A nuclear rotor with two frozen quasiparticles at spin 9: bounds from sums of squares

A rigid core with rotational constants a_k = 3, 1, 6 carries a fixed angular momentum j = (9/2, 0, 11/2). Its energy is Σ a_k (S_k − j_k)², less the constant 242.25. On the 19 states of S = 9, with [S_x, S_y] = iS_z,
H = 3 S_x² + S_y² + 6 S_z² − 27 S_x − 66 S_z.
Bound the lowest eigenvalue E.

Bounds are rounded outwards (lower ones down, upper ones up). Gaps and percentages come from the printed numbers, unless stated otherwise.

A coherent state along the unit vector n has ⟨S_x²⟩ = 76.5 n_x² + 4.5, so ⟨H⟩ = 229.5 n_x² + 76.5 n_y² + 459 n_z² − 243 n_x − 594 n_z + 45. At n = (0.68, 0, √0.5376), E ≤ −202.88. At the unrounded minimum the curvatures of ⟨H⟩/S are 5.474 and 63.33, so harmonic fluctuations would lower its −202.897 by (√63.33 − √5.474)²/4, to −210.788 (uncertified). With m the projection on the unrounded best n, the states m = 8 and 7 lie 34.4 and 72.6 above m = 9, and |⟨9|H|7⟩| ≈ 21.0. Mixing m ≥ 7 gives E ≤ −208.689, m ≥ 5 gives E ≤ −209.722, m ≥ 1 gives E ≤ −209.945 and m ≥ −7 gives E ≤ −209.947.

Berezin–Lieb. H is an integral over coherent-state projectors, which resolve the identity, of a function found by S_x → 10 n_x and S_x² → 10·10.5 n_x² − 5. So E is at least that function's minimum on the sphere. The function is 315 n_x² + 105 n_y² + 630 n_z² − 270 n_x − 660 n_z − 50. Adding −105 (n² − 1) and completing squares, E ≥ −50 + 105 − 135²/210 − 330²/525 ≥ −239.22.

Real squares. Adding −1 times the Casimir S_x² + S_y² + S_z² = 90 gives H − 90 = 2 S_x² + 5 S_z² − 27 S_x − 66 S_z. Completing each square, E ≥ 90 − 13.5²/2 − 33²/5 ≥ −218.93. Equality would need the sharp values S_x = 6.75 and S_z = 6.6, against ΔS_y ΔS_z ≥ |⟨S_x⟩|/2 = 3.375.

Complex squares are positive too, and bring in the commutators:
A = 2.25 S_x + 0.44 iS_y − 13.04, A†A = 5.0625 S_x² + 0.1936 S_y² − 58.68 S_x − 0.99 S_z + 170.0416,
B = 5.25 S_z − 0.92 iS_y − 32.78, B†B = 0.8464 S_y² + 27.5625 S_z² − 4.83 S_x − 344.19 S_z + 1074.5284.
With −0.75 times the Casimir,
H − 67.5 = 2.25 S_x² + 0.25 S_y² + 5.25 S_z² − 27 S_x − 66 S_z = A†A/2.25 + B†B/5.25 + r S_y² − 13.04²/2.25 − 32.78²/5.25,
where r = 0.25 − 0.44²/2.25 − 0.92²/5.25 ≈ 0.0027 > 0. So E ≥ 67.5 − 13.04²/2.25 − 32.78²/5.25 ≥ −212.75.

Diagonalization gives E ≤ −209.94761, which is about 7.05 below the best coherent state's −202.897. Gaps are shares of that 7.05. The ground state's unrounded moments give ⟨A†A/2.25⟩ ≈ 1.5, ⟨B†B/5.25⟩ ≈ 1.3 and ⟨r S_y²⟩ ≈ 0.030. The harmonic estimate is too low by 12%. The best sums of squares of polynomials of degree d in the spin give these bounds, beside the (uncertified) moments of their dual solutions. Each row has its own certificate, which isn't printed, so d = 1 can beat the rounded squares above.
d | operators | E ≥ | gap | ⟨S_x²⟩ | ⟨S_y²⟩ | ⟨S_z²⟩ | ⟨S_x⟩ | ⟨S_z⟩ | time
1 | 4 | −212.70039 | 39% | 34.19 | 16.29 | 39.53 | 5.80 | 6.25 | 30 ms
2 | 9 | −209.94873 | 0.016% | 37.66 | 11.00 | 41.35 | 6.02 | 6.36 | 50 ms
3 | 16 | −209.94762 | 0.00014% | 37.66 | 10.99 | 41.35 | 6.02 | 6.36 | 0.2 s
exact | – | −209.94762 | – | 37.66 | 10.99 | 41.35 | 6.02 | 6.36 | –

For other spins, with the linear terms multiplied by S/9, the energy, that scale and each method's gap are below. The row S = 9 uses the figures above, and the others unrounded ones.
S | E ≤ | scale | Berezin–Lieb | real squares | d = 1 | d = 2
2 | −6.66 | 0.750 | 1454% | 345% | 174% | ≤0.01%
9/2 | −47.48 | 2.80 | 636% | 178% | 71% | ≤0.01%
9 | −209.94 | 7.05 | 415% | 127% | 39% | 0.016%
18 | −876.71 | 16.3 | 317% | 101% | 23% | 0.021%
36 | −3575.55 | 36.0 | 275% | 85% | 13% | 0.017%